How low can the lattice energy of rigid-ion Ga₂MoO₆ be, over all crystal structures?

Ions are modelled as classical hard spheres with central point charges: Ga³⁺ of radius 0.6 Å, Mo⁶⁺ of radius 0.45 Å and O²⁻ of radius 1.4 Å. Two ions that don't overlap have the energy Z_i Z_j/r, with r in Å, so the unit is e²/(4πε₀ Å), about 14.4 eV. The radii only define a model, which needn't reproduce a real compound. Bound E₀, the infimum of the Ewald energy per formula unit over all periodic arrangements with the composition Ga₂MoO₆, at any density and with any cell.

Bounds are rounded outwards (lower ones down, upper ones up), and the separate crystals' energies up. Gaps come from the printed bounds, as does the final percentage saved, which is rounded up.

Onsager spreads each charge over its ion's surface. By Newton's theorem no pair energy changes, and the total with the self-energies Z²/(2R) is a nonnegative field energy. So E₀ ≥ −(18/0.6 + 36/0.45 + 24/1.4)/2 ≈ −(30 + 80 + 17.1429)/2 ≥ −63.6. Shells of like sign may overlap, since that only lowers their repulsion. So the cations' shells can grow by δ if the anions' shrink by δ. The best δ solves 18/(0.6 + δ)² + 36/(0.45 + δ)² = 24/(1.4 − δ)², and δ = 0.64 gives E₀ ≥ −(18/1.24 + 36/1.09 + 24/0.76)/2 ≈ −(14.5161 + 33.0275 + 31.5789)/2 ≥ −39.57.

The contact distances are Ga–Ga 1.2, Ga–Mo 1.05, Ga–O 2, Mo–Mo 0.9, Mo–O 1.85, O–O 2.8, and the radius ratios are 0.43 and 0.32. Each structure type (or its antitype) below has its free parameters tuned within a range and is shrunk until ions touch. Only the nearest shells are listed.
type | O around Ga | O around Mo | touching, to 0.5% | volume (Å³) | E, at most
K₂PtCl₆ | 12 at 2.88, 12 at 4.94 | 6 at 1.98, 24 at 4.58 | O–O | 135 | −26.49
The first is Fm-3m with a = 8.148, Ga at (1/4, 1/4, 1/4), Mo at (0, 0, 0), O at (0.243, 0, 0). Separate crystals, Ga₂O₃ (corundum type, −12.2603) + MoO₃ (ReO₃ type, −18.0897), give −30.35, which is lower.
The K₂PtCl₆ type lies 13.08 above the better smearing bound. No shells overlap in it, so all of that is field energy.

More generally, replace each pair energy by a smooth h_ij(r) that is no larger beyond contact. If the matrix of Fourier transforms ĥ_ij(k) is positive semidefinite, the sum of h over all pairs and self-pairs is a sum of squares over k, so E₀ ≥ −[2h_GaGa(0) + h_MoMo(0) + 6h_OO(0)]/2. A semidefinite program takes h_ij as a Gaussian-smoothed pair energy plus a polynomial in r² times a Gaussian, and interval arithmetic verifies it. Its dual is the relaxed optimum, a set of neighbour shells (uncertified, and counted only above 0.02 neighbours) that no crystal need have. Gaps are relative to the best lattice energy found.
method | O touching Ga | O touching Mo | h_GaGa(0), h_MoMo(0), h_OO(0) | lower bound | gap | seconds (per Gaussian width)
ionic radii | – | – | 15.000, 80.000, 2.857 | −63.6 | 110% | –
shifted radii | – | – | 7.258, 33.028, 5.263 | −39.57 | 30% | –
degree 3 | 5.1 | 9.12 | 5.550, 24.393, 5.181 | −33.29 | 9.7% | 0.5
degree 7 | 3.85 | 7.74 | 5.361, 23.530, 5.064 | −32.32 | 6.5% | 1.3
degree 15 | 3.79 | 7.68 | 5.352, 23.492, 5.052 | −32.26 | 6.3% | 3.0
degree 23 | 3.79 | 7.68 | 5.352, 23.494, 5.051 | −32.26 | 6.3% | 4.3
So −32.26 ≤ E₀ ≤ −30.35.

nearest shells | relaxed optimum | K₂PtCl₆ type
Ga around Ga | 4.43 at 3.76, 4.84 at 4.61 | 6 at 4.07, 12 at 5.76
Mo around Ga | 2.42 at 3.62, 0.99 at 6.36 | 4 at 3.53, 12 at 6.76
O around Ga | 3.79 at 2.00, 13.5 at 3.93 | 12 at 2.88, 12 at 4.94
Mo around Mo | 7 at 3.48, 5.32 at 4.28 | 12 at 5.76, 6 at 8.15
O around Mo | 7.68 at 1.85, 29.9 at 3.78 | 6 at 1.98, 24 at 4.58
O around O | 12.4 at 2.80, 12.4 at 4.24 | 4 at 2.80, 4 at 2.96
Without the hard cores between like charges, the bound falls to −35.46, and the optimum has O–O pairs at 2.02.

So forming Ga₂MoO₆ from the separate crystals above can save at most 6.3% of their lattice energy.